Quenched free energy of a disordered three-state Potts ladder

Each site of an infinite two-leg ladder has one of three colours. A step adds a rung, with weight u if its colours agree or v if not, times x for each leg along which the colour repeats. Steps are independently of type A with (x, u) = (2, 1), B with (x, u) = (6, 4) or C with (x, u) = (1, 2), with probabilities 1/2, 1/4 and 1/4, and v = 1 throughout. Bound γ = lim ⟨ln Z⟩/N = −βf per step.

Bounds are rounded outwards (lower ones down, upper ones up), as are the least and greatest ratios below. Gaps come from the printed numbers.

The state is the last rung, alike or unlike. From the old state (row) to the new (column), the transfer matrices are A = [6 10; 5 11], B = [152 26; 52 51] and C = [6 6; 6 6].

By Jensen, averaging Z itself bounds γ from above: (1/2)A + (1/4)B + (1/4)C = [170 52; 68 79]/4 has the characteristic polynomial 8λ² − 498λ + 4947 and top eigenvalue (249 + 5√897)/8 ≈ 49.8437, so γ ≤ 3.9089. Multiplying each type's matrix by some c > 0 only adds ⟨ln c⟩ to γ, but can improve this annealed bound (Morita). Annealing shifts the types' frequencies to 0.133, 0.813 and 0.054, and c = (8, 1, 10) counters that. It gives [308 246; 192 287]/4, with eigenvalue (595 + 3√21041)/8 ≈ 128.7707, and subtracting (1/2) ln 8 + (1/4) ln 10 leaves γ ≤ 3.2427. Such weights on runs of 2 and 3 steps give 3.239563 and 3.2395464. From below, ln Z is convex in the entries' logarithms, so each entry may be replaced by its geometric mean: [13.4609 11.1759; 9.39774 13.8716] has eigenvalue 23.9166, and γ ≥ 3.1745.

End the product of matrices with the column e = (1, 1), which doesn't change γ. A step M after the k steps W multiplies Z by a weighted mean of the ratios of WMe's components to We's, whatever came earlier. So the mean logarithms of the least and greatest ratio bound γ.
k = 0: Ae = (16, 16): 16; Be = (178, 103): 103 to 178; Ce = (12, 12): 12. So (1/2) ln 16 + (1/4) ln 103 + (1/4) ln 12 ≤ γ ≤ (1/2) ln 16 + (1/4) ln 178 + (1/4) ln 12, or 3.166 ≤ γ ≤ 3.303.
k = 1: AAe = (256, 256): 16; ABe = (2098, 2023): 2023/16 to 1049/8; ACe = (192, 192): 12; BAe = (2848, 1648): 16; BBe = (29734, 14509): 140.864 to 167.045; BCe = (2136, 1236): 12; CAe = (192, 192): 16; CBe = (1686, 1686): 281/2; CCe = (144, 144): 12. The unrounded ratios give 3.230 ≤ γ ≤ 3.247.
k = 2: AAAe = (4096, 4096): 16; AABe = (32818, 32743): 127.902 to 128.196; AACe = (3072, 3072): 12; ABAe = (33568, 32368): 16; ABBe = (323494, 308269): 152.382 to 154.192; ABCe = (25176, 24276): 12; ACAe = (3072, 3072): 16; ACBe = (26976, 26976): 281/2; ACCe = (2304, 2304): 12; BAAe = (45568, 26368): 16; BABe = (371494, 212269): 128.804 to 130.441; BACe = (34176, 19776): 12; BBAe = (475744, 232144): 16; BBBe = (4896802, 2286127): 157.566 to 164.687; BBCe = (356808, 174108): 12; BCAe = (34176, 19776): 16; BCBe = (300108, 173658): 281/2; BCCe = (25632, 14832): 12; CAAe = (3072, 3072): 16; CABe = (24726, 24726): 4121/32; CACe = (2304, 2304): 12; CBAe = (26976, 26976): 16; CBBe = (265458, 265458): 157.448 to 157.449; CBCe = (20232, 20232): 12; CCAe = (2304, 2304): 16; CCBe = (20232, 20232): 281/2; CCCe = (1728, 1728): 12. The unrounded ratios give 3.2386 ≤ γ ≤ 3.2403.

Gaps are relative to the plain annealed bound's excess over the last row's midpoint, 0.669.
k | sequences | γ ≥ | γ ≤ | gap | time
2 | 27 | 3.2386 | 3.2403 | 0.25% | <0.01 s
3 | 81 | 3.23944 | 3.23962 | 0.027% | <0.01 s
4 | 243 | 3.239535 | 3.239554 | 0.0028% | <0.01 s
5 | 729 | 3.2395449 | 3.2395468 | 0.00028% | <0.01 s
6 | 2,187 | 3.23954590 | 3.23954609 | 2.8×10⁻⁵% | 0.01 s

The periodic chain ABCA grows at 3.2206 per step, below γ. Long pure stretches, with eigenvalues 16, (203 + 11√129)/2 and 12, give 3.2824, above γ.